Ground state of a quantum graph with two independent loops and six Dirichlet ends

The wires are AB, AC, AD, BE, CG, EF, EG, EH, FK, HI, IJ, IK, BO, CO, FO, GO, HO, KO of length 1. On each, the Hamiltonian is −d²/dx². At an end marked O, ψ = 0. At the vertices A to K, ψ is continuous and its outgoing slopes add up to zero. Bound the lowest level λ₁.

Bounds are rounded outwards (lower ones down, upper ones up), and the tabulated energies are rounded up. Gaps come from the printed bounds.

The total length is 18, and cutting AD or IJ would isolate a part from O, so rearrangement onto an interval with one free end gives λ₁ ≥ π²/1296 ≥ 0.00761.

The torsion function w solves −w″ = 1. Its vertex values, named after the vertices, obey Σ(own − neighbour's)/ℓ = Σℓ/2, summed over a vertex's wires, of lengths ℓ:

6A − 2B − 2C − 2D = 3
−2A + 6B − 2E = 3
−2A + 6C − 2G = 3
−2A + 2D = 1
−B + 4E − F − G − H = 2
−2E + 6F − 2K = 3
−2C − 2E + 6G = 3
−2E + 6H − 2I = 3
−2H + 6I − 2J − 2K = 3
−2I + 2J = 1
−2F − 2I + 6K = 3

So (A, B, C, D, E, F, G, H, I, J, K) = (251, 189, 173, 286, 211, 163, 163, 189, 251, 286, 173)/70.

wire | ℓ | w, with x from the first end | maximum | ∫w | ∫w²
AB | 1 | 251/70 − 27x/70 − x²/2 | 3.586 at A | 3.226 | 10.475
AC | 1 | 251/70 − 43x/70 − x²/2 | 3.586 at A | 3.112 | 9.789
AD | 1 | 251/70 + x − x²/2 | 143/35 at D | 3.919 | 15.381
BE | 1 | 27/10 + 57x/70 − x²/2 | 3.032 at x = 57/70 | 2.940 | 8.656
CG | 1 | 173/70 + 5x/14 − x²/2 | 2.535 at x = 5/14 | 2.483 | 6.170
EF | 1 | 211/70 − 13x/70 − x²/2 | 3.014 at E | 2.755 | 7.629
EG | 1 | 211/70 − 13x/70 − x²/2 | 3.014 at E | 2.755 | 7.629
EH | 1 | 211/70 + 13x/70 − x²/2 | 3.032 at x = 13/70 | 2.940 | 8.656
FK | 1 | 163/70 + 9x/14 − x²/2 | 2.535 at x = 9/14 | 2.483 | 6.170
HI | 1 | 27/10 + 97x/70 − x²/2 | 3.586 at I | 3.226 | 10.475
IJ | 1 | 251/70 + x − x²/2 | 143/35 at J | 3.919 | 15.381
IK | 1 | 251/70 − 43x/70 − x²/2 | 3.586 at I | 3.112 | 9.789
BO | 1 | 27/10 − 11x/5 − x²/2 | 27/10 at B | 43/30 | 2.663
CO | 1 | 173/70 − 69x/35 − x²/2 | 2.471 at C | 1.319 | 2.250
FO | 1 | 163/70 − 64x/35 − x²/2 | 2.329 at F | 1.248 | 2.010
GO | 1 | 163/70 − 64x/35 − x²/2 | 2.329 at G | 1.248 | 2.010
HO | 1 | 27/10 − 11x/5 − x²/2 | 27/10 at H | 43/30 | 2.663
KO | 1 | 173/70 − 69x/35 − x²/2 | 2.471 at K | 1.319 | 2.250

For a positive function, the least value of −w″/w is a lower bound (Barta), so λ₁ ≥ 1/max w ≥ 0.2447. As a trial state, w gives λ₁ ≤ ∫w/∫w² ≈ 44.871/130.05, at most 0.3451.

Grounding one more vertex (ψ = 0 there) gives a lowest level of at most λ₂. The new torsion function peaks at 3.845 for A, 3.710 for B, 3.890 for C, 3.961 for D, 3.016 for E, 3.756 for F, 3.756 for G, 3.710 for H, 3.845 for I, 3.961 for J and 3.890 for K. With E grounded it has A = 78/31, B = 83/62, C = 105/62, D = 187/62, F = 33/31, G = 33/31, H = 83/62, I = 78/31, J = 187/62, K = 105/62 and peaks at D and at J, so Barta gives λ₂ ≥ 0.331.

With more digits, the energy of w is 44.8714/130.048 ≈ 0.34504, and its variance is 18/130.048 − 0.34504² ≈ 0.01936. Temple's inequality needs λ₂ above that energy, so 0.331 is of no use with w. Each further step solves −v″ = w and replaces w by v. The table gives its energy and variance, and Temple's bound both with λ₂ ≥ 0.331 and with λ₂ ≥ 0.494, which an exact count of levels proves.

step | upper | variance | lower, with 0.331 | with 0.494 | smaller gap/upper | time so far
1 | 0.3451 | 0.01936 | no bound | 0.2150 | 38% | <1 ms
2 | 0.3394 | 0.00035 | no bound | 0.3371 | 0.68% | 3 ms
3 | 0.33901 | 2.8×10⁻⁵ | no bound | 0.33882 | 0.056% | 6 ms
4 | 0.338976 | 2.5×10⁻⁶ | no bound | 0.338959 | 0.0050% | 8 ms